# Completing a square for each off-diagonal term: one C–C σ bond of the molecule CC(N)(F)[SiH3] with its C1–C2 bond stretched to 2.00 Å

The molecule C₂H₈FNSi (SMILES CC(N)(F)[SiH3], with its heavy atoms numbered from the left), with its C1–C2 bond stretched from 1.52 to 2.00 Å. We keep 2 electrons in 3 localized RHF/6-31G orbitals, and freeze the other 48. Filled in the mean field: 1 = σ(C1–C2). Empty: 2 = σ*(C1–C2), 3 = outer σ(C1–C2). Outer orbitals lie beyond the valence shells. Only the repulsion integrals that round to at least 20 millihartree in size are kept, and the mean field of the others is included in h.

H = Σ h_pq E_pq + ½ Σ (pq|rs) (E_pq E_rs − δ_qr E_ps), where E_pq = a†_p↑ a_q↑ + a†_p↓ a_q↓. It is defined by these rounded integrals, in units of 10 millihartree, with h_pq = h_qp and (pq|rs) = (qp|rs) = (rs|pq). Any others are zero.
h11 = −106, h22 = −61, h33 = 26, h12 = 2, h23 = −1
(11|11) = 54, (11|22) = 52, (11|33) = 34, (22|22) = 54, (22|33) = 34, (33|33) = 29
(12|12) = 16, (13|13) = 3, (23|23) = 5
(11|12) = −2, (11|23) = −9, (22|23) = −10, (33|12) = −2, (33|23) = −3
(12|13) = −4, (12|23) = 3

Proved bounds are rounded outwards, the gaps between them come from the printed numbers, and a number after “at most” is rounded up. Means, estimates and other approximate numbers below are rounded one at a time, so a list of them can miss its exact total in the last digit, and one that shows as zero may just be small. The bounds and gains that are used to compare choices come from unrounded coefficients, so a proof with rounded ones can differ from them. Choices that are combined are tuned again together, so their gains do not simply add.

The aim is to bound the lowest energy E with one up and one down electron from below, by using the Cauchy–Schwarz inequality to trade every term that moves electrons for terms that only count them.

## A trial state

H is small enough to diagonalize numerically, so we use the ground state and its energy to choose a short trial state, allowing up to nine configurations and 30 determinants in all. For an upper bound, mix these configurations, where |0↑↓⟩ means a†_2↑ a†_3↓ acting on the vacuum, and so on:
φ1 = |200⟩
φ2 = |020⟩
φ3 = |0↑↓⟩ − |0↓↑⟩
The determinant |200⟩ has the energy −2·106 + 54 = −158. By the Slater–Condon rules, the lower triangle of ⟨φi|H + 158|φj⟩ is
φ1: 0
φ2: 16, 90
φ3: −8, −22, 324
Take ψ = 100 φ1 − 17 φ2 + φ3. Then ⟨ψ|H + 158|ψ⟩ = −28918 and ⟨ψ|ψ⟩ = 10291, so E ≤ −158 − 28918/10291 ≤ −160.81.

## The terms to pay for

Write a1 = a_1↑ and b1 = a_1↓, x1 = a1†a1 and y1 = b1†b1 for their occupations, x1′ = 1 − x1, and so on. Let D be the part of H that is diagonal in these occupations. The ground state can be taken even or odd under reversing all spins. Then a term and its mirror image have the same mean, so we add their coefficients, and we average over each determinant and its mirror image. Measured from −158, D has the values
|200⟩ 0, |↑↓0⟩ 43, |020⟩ 90, |↑0↓⟩ 112, |0↑↓⟩ 157, |002⟩ 239

The amplitude of a single hop can depend on the other occupations. Wherever the hop can act, we can rewrite it by using x + x′ = 1 and the fixed numbers of electrons: the x add up to 1 and the y add up to 1. We choose the form whose pieces will be cheapest, which usually means factors that are rarely 1 in ψ:
a2†a1: 4 − 4 y1 − 4 x3 − 4 y3 becomes 4 y2
a3†a1: −6 x2 becomes 0
a3†a2: −2 − 10 x1 − 18 y1 − 20 y2 − 6 y3 becomes −20 y1 − 22 y2 − 8 y3

The rest of H is then Σ t (X + X†), with these terms.

| term | X | t | 2t ⟨X⟩ in ψ |
| --- | --- | --- | --- |
| 1 | a1†b2†b1a2 | 16 | 0.00 |
| 2 | a1†b3†b1a2 | −8 | 0.00 |
| 3 | a1†b3†b2a2 | 6 | 0.00 |
| 4 | a1†b3†b1a3 | 3 | 0.00 |
| 5 | a2†b2†b1a1 | 16 | −5.29 |
| 6 | a2†b3†b1a1 | −8 | −0.16 |
| 7 | a2†b3†b2a1 | 6 | 0.00 |
| 8 | a2†b3†b2a3 | 5 | 0.00 |
| 9 | a3†b3†b1a1 | 3 | 0.00 |
| 10 | a3†b3†b2a2 | 5 | 0.00 |
| 11 | y2a2†a1 | 4 | 0.00 |
| 12 | y1a3†a2 | −20 | 0.00 |
| 13 | y2a3†a2 | −22 | 0.07 |
| 14 | y3a3†a2 | −8 | 0.00 |

## Choosing how to factor each term

If X = ±A†B, and α and β are positive with αβ ≥ t², then
α A†A + β B†B + t (X + X†) = (αA ± tB)†(αA ± tB)/α + (β − t²/α) B†B ≥ 0.
So the term can be traded for −α A†A − β B†B, which is diagonal. In a state where these two have the means p and q, the best ratio is α/β = q/p, and the trade costs 2|t| √(pq). We want the factoring with the smallest pq, among those with at most two fermion operators in each factor. To estimate p and q, use ψ, adding 0.001 to the probability of every determinant, without normalizing again, so that none is free.

Term 5, a2†b2†b1a1:
(b2a2)†(b1a1): ⟨x2y2⟩ ≈ 0.029 and ⟨x1y1⟩ ≈ 0.973, which costs about 5.38
−(b1†a2)†(b2†a1): ⟨x2y1′⟩ ≈ 0.0302 and ⟨x1y2′⟩ ≈ 0.9737, which costs about 5.49
(a1†a2)†(b2†b1): ⟨x1′x2⟩ ≈ 0.0312 and ⟨y1y2′⟩ ≈ 0.9747, which costs about 5.58
(b1†b2)†(a2†a1): ⟨y1′y2⟩ ≈ 0.0312 and ⟨x1x2′⟩ ≈ 0.9747, which costs about 5.58
−(a1†b2)†(a2†b1): ⟨x1′y2⟩ ≈ 0.0302 and ⟨x2′y1⟩ ≈ 0.9737, which costs about 5.49
(a1†b1†)†(a2†b2†): ⟨x1′y1′⟩ ≈ 0.0323 and ⟨x2′y2′⟩ ≈ 0.9757, which costs about 5.68
Take (b2a2)†(b1a1).

Term 6, a2†b3†b1a1:
(b3a2)†(b1a1): ⟨x2y3⟩ ≈ 0.0011 and ⟨x1y1⟩ ≈ 0.9727, which costs about 0.52
−(b1†a2)†(b3†a1): ⟨x2y1′⟩ ≈ 0.030 and ⟨x1y3′⟩ ≈ 0.974, which costs about 2.74
(a1†a2)†(b3†b1): ⟨x1′x2⟩ ≈ 0.0312 and ⟨y1y3′⟩ ≈ 0.9747, which costs about 2.79
(b1†b3)†(a2†a1): ⟨y1′y3⟩ ≈ 0.0031 and ⟨x1x2′⟩ ≈ 0.9747, which costs about 0.88
−(a1†b3)†(a2†b1): ⟨x1′y3⟩ ≈ 0.0021 and ⟨x2′y1⟩ ≈ 0.9737, which costs about 0.72
(a1†b1†)†(a2†b3†): ⟨x1′y1′⟩ ≈ 0.0323 and ⟨x2′y3′⟩ ≈ 0.9758, which costs about 2.84
Take (b3a2)†(b1a1).

Term 9, a3†b3†b1a1:
(b3a3)†(b1a1): ⟨x3y3⟩ ≈ 0.001 and ⟨x1y1⟩ ≈ 0.973, which costs about 0.19
−(b1†a3)†(b3†a1): ⟨x3y1′⟩ ≈ 0.0021 and ⟨x1y3′⟩ ≈ 0.9737, which costs about 0.27
(a1†a3)†(b3†b1): ⟨x1′x3⟩ ≈ 0.0031 and ⟨y1y3′⟩ ≈ 0.9747, which costs about 0.33
(b1†b3)†(a3†a1): ⟨y1′y3⟩ ≈ 0.0031 and ⟨x1x3′⟩ ≈ 0.9747, which costs about 0.33
−(a1†b3)†(a3†b1): ⟨x1′y3⟩ ≈ 0.0021 and ⟨x3′y1⟩ ≈ 0.9737, which costs about 0.27
(a1†b1†)†(a3†b3†): ⟨x1′y1′⟩ ≈ 0.032 and ⟨x3′y3′⟩ ≈ 1.004, which costs about 1.08
Take (b3a3)†(b1a1).

Term 12, y1a3†a2:
(b1a3)†(b1a2): ⟨x3y1⟩ ≈ 0.001 and ⟨x2y1⟩ ≈ 0.001, which costs about 0.04
−(a2†b1)†(a3†b1): ⟨x2′y1⟩ ≈ 0.9737 and ⟨x3′y1⟩ ≈ 0.9737, which costs about 38.95
(y1)†(a3†a2): ⟨y1⟩ ≈ 0.97472 and ⟨x2x3′⟩ ≈ 0.03118, which costs about 6.97
(a2†a3)†(y1): ⟨x2′x3⟩ ≈ 0.0031 and ⟨y1⟩ ≈ 0.9747, which costs about 2.20
Take (b1a3)†(b1a2).

Term 13, y2a3†a2:
(b2a3)†(b2a2): ⟨x3y2⟩ ≈ 0.0011 and ⟨x2y2⟩ ≈ 0.0291, which costs about 0.25
−(a2†b2)†(a3†b2): ⟨x2′y2⟩ ≈ 0.0021 and ⟨x3′y2⟩ ≈ 0.0301, which costs about 0.35
(y2)†(a3†a2): ⟨y2⟩ ≈ 0.0312 and ⟨x2x3′⟩ ≈ 0.0312, which costs about 1.37
(a2†a3)†(y2): ⟨x2′x3⟩ ≈ 0.0031 and ⟨y2⟩ ≈ 0.0312, which costs about 0.43
Take (b2a3)†(b2a2).

## Balancing the squares

Factor the other terms by the same rule. The bound will be the lowest value of what is left of D, so no determinant may be lowered too far. Each proof is tuned with a small margin for rounding and a slight preference for small α and β, which can lower its bound a little. With the ratios that suit ψ, |0↑↓⟩ would be left at about −30.4. Shifting the ratios numerically, to make the lowest value as high as possible, gives these.

| term | t | X | α A†A | β B†B | slack in ψ |
| --- | --- | --- | --- | --- | --- |
| 1 | 16 | (b2a1)†(b1a2) | 16 x1y2 | 16 x2y1 | 0.00 |
| 2 | −8 | (b3a1)†(b1a2) | 16.3 x1y3 | 3.93 x2y1 | 0.00 |
| 3 | 6 | (b3a1)†(b2a2) | 108 x1y3 | 0.34 x2y2 | 0.01 |
| 4 | 3 | (b3a1)†(b1a3) | 3 x1y3 | 3 x3y1 | 0.00 |
| 5 | 16 | (b2a2)†(b1a1) | 87 x2y2 | 2.95 x1y1 | 0.02 |
| 6 | −8 | (b3a2)†(b1a1) | 201 x2y3 | 0.32 x1y1 | 0.18 |
| 7 | 6 | (b3a2)†(b2a1) | 3.16 x2y3 | 11.4 x1y2 | 0.00 |
| 8 | 5 | (b3a2)†(b2a3) | 5 x2y3 | 5 x3y2 | 0.00 |
| 9 | 3 | (b3a3)†(b1a1) | 171 x3y3 | 0.06 x1y1 | 0.06 |
| 10 | 5 | (b3a3)†(b2a2) | 52 x3y3 | 0.49 x2y2 | 0.01 |
| 11 | 4 | (b2a2)†(b2a1) | 0.46 x2y2 | 35 x1y2 | 0.01 |
| 12 | −20 | (b1a3)†(b1a2) | 40.9 x3y1 | 9.78 x2y1 | 0.00 |
| 13 | −22 | (b2a3)†(b2a2) | 101 x3y2 | 4.8 x2y2 | 0.22 |
| 14 | −8 | (b3a3)†(b3a2) | 18.1 x3y3 | 3.54 x2y3 | 0.00 |

What is left of D is
|200⟩ −3.33, |↑↓0⟩ −3.055, |020⟩ −3.09, |↑0↓⟩ 26.4, |0↑↓⟩ −2.35, |002⟩ −2.1
Its lowest value gives E ≥ −158 − 3.33 = −161.33. That is at most 0.52 below the upper bound. The slacks in the table account for 0.51, and determinants that are left above the lowest for 0.01.

## Looking for better squares

No ratios can do much better with these squares, because they can't rule out a mixture of determinants with about these probabilities, each including its mirror image, in which the terms lower the energy by as much as the squares allow:
|200⟩ 0.964, |↑↓0⟩ 0.00072, |020⟩ 0.032, |↑0↓⟩ 0.00010, |0↑↓⟩ 0.0030, |002⟩ 0.00029
These are rounded, and any under 0.000001 are left out, so they may not add up to exactly 1.

A new square can help only if it rules that mixture out.
- Another factoring can help only if its pq is smaller for the mixture.
- Putting 1 = a†a + aa† between A† and B, for any spin orbital, gives factors with one more fermion operator, which lower fewer determinants.
- A square of two products lets its term lower the energy, whatever its sign in ψ. If the term doesn't really lower the energy, add a third product that cancels the other two on ψ. Its cross terms change other terms' coefficients.

For each term, we scan all the other factorings, and all the ways to insert 1 just once in its present factoring, to find which cost least for the mixture. We also scan the terms' factors for a third product that cancels well. The candidates are the most promising few of each kind, judged by their costs and by the terms' signs in ψ.

With the best unrounded ratios, the squares so far give about −161.30. Here are the candidates that the scan picks, with costs from the unrounded probabilities, and each with the rise from that when all the ratios are balanced again (computed, not proved).
1. Factor some of term 8 as −(b2†a2)†(b3†a3). Its cost for the mixture goes from 0.02 to 0.02. Rise: 0.00.
2. Square b3a2 + b2a3 − 0.02 b1a1 for term 8. That term's full cost for the mixture is 0.02, and it contributes 0.00 in ψ. Rise: 0.02.
3. Square b3a3 + b2a2 + 0.17 b1a1 for term 10. That term's full cost for the mixture is 0.03, and it contributes 0.00 in ψ. Rise: 0.05.
4. Square b2a3 − b2a2 − 0.18 b1a1 for term 13. That term's full cost for the mixture is 0.31, and it contributes 0.07 in ψ. Rise: 0.40.
5. Factor some of term 14 as −(a2†b3)†(a3†b3). Its cost for the mixture goes from 0.01 to 0.01. Rise: 0.00.
We add them in turn, largest rise first, and keep up to four that each gain more than 0.03 plus 6% of the gap to the upper bound, both alone and on top of those already kept. If together they close less than 15% of that gap, we keep none.
Take candidate 4, for a bound of about −160.90.

What can't be ruled out now is a mixture of determinants with about these probabilities, each including its mirror image, in which the terms lower the energy by as much as the squares allow:
|200⟩ 0.970, |↑↓0⟩ 0.00050, |020⟩ 0.029, |↑0↓⟩ 0.000086, |0↑↓⟩ 0.00043, |002⟩ 0.00026
These are rounded, and any under 0.000001 are left out, so they may not add up to exactly 1.

With the best unrounded ratios, the squares so far give about −160.90. Here are the candidates that the scan picks, with costs from the unrounded probabilities, and each with the rise from that when all the ratios are balanced again (computed, not proved).
1. Factor some of term 8 as −(b2†a2)†(b3†a3). Its cost for the mixture goes from 0.00 to 0.00. Rise: 0.00.
2. Square b3a2 + b2a3 − 0.02 b1a1 for term 8. That term's full cost for the mixture is 0.00, and it contributes 0.00 in ψ. Rise: 0.01.
3. Square b3a3 + b2a2 + 0.17 b1a1 for term 10. That term's full cost for the mixture is 0.03, and it contributes 0.00 in ψ. Rise: 0.04.
4. Factor some of term 14 as −(a2†b3)†(a3†b3). Its cost for the mixture goes from 0.00 to 0.00. Rise: 0.00.
5. Square b3a3 − b3a2 + 0.01 b1a1 for term 14. That term's full cost for the mixture is 0.00, and it contributes 0.00 in ψ. Rise: 0.01.
Take candidate 3, for a bound of about −160.86.

We allow only two rounds, so we stop here.

## The improved proof

With |A|² = A†A, subtract
44.4|b2a3 − b2a2 − 0.18 b1a1|², which takes 44.4 x3y2 + 44.4 x2y2 + 1.43856 x1y1 from D
5|b3a3 + b2a2 + 0.17 b1a1|², which takes 5 x3y3 + 5 x2y2 + 0.1445 x1y1 from D
That leaves t = 7.158 for term 5, t = −0.008 for term 6, t = 2.15 for term 9, t = 0 for term 10 and t = 22.4 for term 13.

| term | t | X | α A†A | β B†B | slack in ψ |
| --- | --- | --- | --- | --- | --- |
| 1 | 16 | (b2a1)†(b1a2) | 16 x1y2 | 16 x2y1 | 0.00 |
| 2 | −8 | (b3a1)†(b1a2) | 14.3 x1y3 | 4.48 x2y1 | 0.00 |
| 3 | 6 | (b3a1)†(b2a2) | 104 x1y3 | 0.35 x2y2 | 0.01 |
| 4 | 3 | (b3a1)†(b1a3) | 3 x1y3 | 3 x3y1 | 0.00 |
| 5 | 7.158 | (b2a2)†(b1a1) | 40.4 x2y2 | 1.27 x1y1 | 0.00 |
| 6 | −0.008 | (b3a2)†(b1a1) | 0.5 x2y3 | 0.01 x1y1 | 0.01 |
| 7 | 6 | (b3a2)†(b2a1) | 6.96 x2y3 | 5.18 x1y2 | 0.00 |
| 8 | 5 | (b3a2)†(b2a3) | 5 x2y3 | 5 x3y2 | 0.00 |
| 9 | 2.15 | (b3a3)†(b1a1) | 211 x3y3 | 0.03 x1y1 | 0.03 |
| 11 | 4 | (b2a2)†(b2a1) | 0.43 x2y2 | 38 x1y2 | 0.01 |
| 12 | −20 | (b1a3)†(b1a2) | 35.9 x3y1 | 11.15 x2y1 | 0.00 |
| 13 | 22.4 | (b2a3)†(b2a2) | 251 x3y2 | 2 x2y2 | 0.01 |
| 14 | −8 | (b3a3)†(b3a2) | 12.3 x3y3 | 5.21 x2y3 | 0.00 |

What is left of D is
|200⟩ −2.89306, |↑↓0⟩ −2.405, |020⟩ −2.58, |↑0↓⟩ 31.9, |0↑↓⟩ −2.035, |002⟩ 10.7
Its lowest value gives E ≥ −158 − 2.89306 = −160.89306. That is at most 0.09 below the upper bound. The slacks in the table account for 0.07, the squares of three products for 0.00, and determinants that are left above the lowest for 0.01. Rounding accounts for the remaining 0.01.

## Result

So, rounding outwards, −160.90 ≤ E ≤ −160.81 is proved for this Hamiltonian. The window is 0.09 wide (about 0.90 millihartree), against the 2.81 by which the upper bound lies below the lowest determinant. Diagonalizing in floating point gives E ≈ −160.84, which isn't part of the proof.